Bounds from concavity in the depleted Kondo model on a chain with four-rings, pentagons and four sites per cell at n = 1/2

Spin-½ electrons move on an infinite one-dimensional lattice with sites A, B, C and D in each cell. Each site i of kind A also has a localized spin ½, labelled i′. Each cell's bonds, with the far end's cell offset in brackets, are of five types:
  α: A–B
  β: A–C
  γ: A–D
  δ: A–C(1), C–A(1)
  ζ: D–D(1)
Coordination numbers are 5 for A, 1 for B, and 3 for C and D.

  H = −Σ_bonds t T_ij + Σ_sites J_K S_i·S_i′,

with T_ij = Σ_σ (c†_iσ c_jσ + h.c.), n_i = n_i↑ + n_i↓ and S_i the spin at i. Here t = 1; J_K = 1.5 on A; J_K = 0 on B, C and D. There are n = 1/2 electrons per site, or 2 per cell, and e is the ground-state energy per site. Let x = 1.5 be the value of J_K where it is not zero. What do energy bounds at other values of x prove about w = ⟨∂H/∂x⟩ per site, in any ground state at x = 1.5?

Bounds on e and w are rounded outwards (lower ones down, upper ones up). Gaps come from the printed numbers.

Here w = 0.25⟨S_i·S_i′ on A⟩, averaged over equivalent terms. The ground state at x = 1.5 is a trial state at any other x, so e(x) ≤ e(1.5) + (x − 1.5)w. A lower bound at a larger x therefore limits w from below, and one at a smaller x from above.

Lower bounds come from Anderson's argument. In a symmetry-averaged state equivalent terms have equal means, so one cell of H − μ Σ n_i has the same mean as any cluster operator h with the same total coefficient for each type of term. That mean is at least the lowest level of h over all particle numbers, or the sum of these if several clusters share h. The coefficients are optimized on the sites A0 B0 D0 D1 (I) and A0 A1 C1 A2 (II), and then on A0 C0 D0 A1 D1 and A0 B0 C0 A1 C1, there with T_ij and S_i·S_j allowed on further pairs, in 2 s a point. Sites are named by position, so B1 is site B of cell 1. Upper bounds are from matrix-product states of bond dimension up to 56. The gap between the two is given relative to the energy that the upper bound gains over uncorrelated sites, filled at random so as to minimize just the on-site terms.

At x = 1.5, with sites numbered from 1 as listed, the coefficients on four sites, at μ = −1.47, round to
  h on I = −T_12 − T_13 − T_34 + 0.78 S_1·S_1′ + 0.91 n_1 + 1.47 n_2 + 1.15 n_3 + 0.32 n_4.
  h on II = −T_23 − 2(T_13 + T_34)/2 + 0.48(S_1·S_1′ + S_4·S_4′)/2 + 0.24 S_2·S_2′ + 0.37(n_1 + n_4)/2 + 0.19 n_2 + 1.47 n_3.
With 0, 1, 2, … electrons the lowest levels are about 0.00, −0.90, −1.441, −1.443, −0.98, 0.67, 2.35, 4.79, 7.70 on I; 0.00, −1.09, −2.050, −2.052, −1.95, −1.66, −1.29, 1.35, 4.06 on II. The proved minima give e ≥ [−1.4434 − 2.0520 − 1.47 × 2]/4 ≥ −1.609.

At x = 3, the coefficients on four sites, at μ = −1.93, round to
  h on I = −T_12 − T_13 − T_34 + 1.59 S_1·S_1′ + 0.76 n_1 + 1.93 n_2 + 1.33 n_3 + 0.6 n_4.
  h on II = −T_23 − 2(T_13 + T_34)/2 + 0.94(S_1·S_1′ + S_4·S_4′)/2 + 0.47 S_2·S_2′ + 0.78(n_1 + n_4)/2 + 0.39 n_2 + 1.93 n_3.
The levels are about 0.00, −1.24, −1.431, −1.415, −0.49, 1.50, 3.49, 5.94, 9.24 on I; 0.00, −0.90, −1.534, −1.534, −1.26, −0.67, 0.08, 3.08, 6.20 on II. The proved minima give e ≥ [−1.4311 − 1.5343 − 1.93 × 2]/4 ≥ −1.707.

The table's other lower bounds, including all those on 5 sites, come from separate certificates that are not shown. Unless stated otherwise, what follows uses the better lower bound in each row.
x | lower bound, 4 sites | lower bound, 5 sites | upper bound | uncorrelated sites | gap
0 | −1.588 | −1.403 | – | – | –
0.375 | −1.589 | −1.411 | – | – | –
0.75 | −1.592 | −1.427 | −1.073 | −0.141 | 38%
1.125 | −1.598 | −1.446 | – | – | –
1.5 | −1.609 | −1.469 | −1.111 | −0.281 | 43%
2.25 | −1.645 | −1.525 | – | – | –
3 | −1.707 | −1.592 | −1.257 | −0.563 | 48%
4.5 | −1.878 | −1.765 | – | – | –
6 | −2.084 | −1.973 | – | – | –

The chords from x = 1.5 are:
  to 0: w ≤ (−1.111 + 1.403)/1.5 ≤ 0.195
  to 0.375: w ≤ (−1.111 + 1.411)/1.125 ≤ 0.267
  to 0.75: w ≤ (−1.111 + 1.427)/0.75 ≤ 0.422
  to 1.125: w ≤ (−1.111 + 1.446)/0.375 ≤ 0.894
  to 2.25: w ≥ (−1.525 + 1.111)/0.75 ≥ −0.552
  to 3: w ≥ (−1.592 + 1.111)/1.5 ≥ −0.321
  to 4.5: w ≥ (−1.765 + 1.111)/3 ≥ −0.218
  to 6: w ≥ (−1.973 + 1.111)/4.5 ≥ −0.192
So −0.192 ≤ w ≤ 0.195, from x = 6 and 0. The trial state has −0.067 (uncertified). With four sites the range is −0.217 to 0.318. The short chord to 2.25 is not the best, and over so small a step the gap 0.358 amounts to 0.48 in w.

At x = 0.75 the best chords go to 6 and 0: w ≥ (−1.973 + 1.073)/5.25 ≥ −0.172 and w ≤ (−1.073 + 1.403)/0.75 ≤ 0.440, against −0.034 in the trial state.
At x = 3 the best chords go to 6 and 0: w ≥ (−1.973 + 1.257)/3 ≥ −0.239 and w ≤ (−1.257 + 1.403)/3 ≤ 0.049, against −0.107 in the trial state.
These two ranges overlap, so they do not prove that w changes at all. Concavity also fills in the table: e(1.875) is at least the average of −1.469 and −1.525, so at least −1.497, and at most −1.111 + 0.375 × (0.195) ≤ −1.037.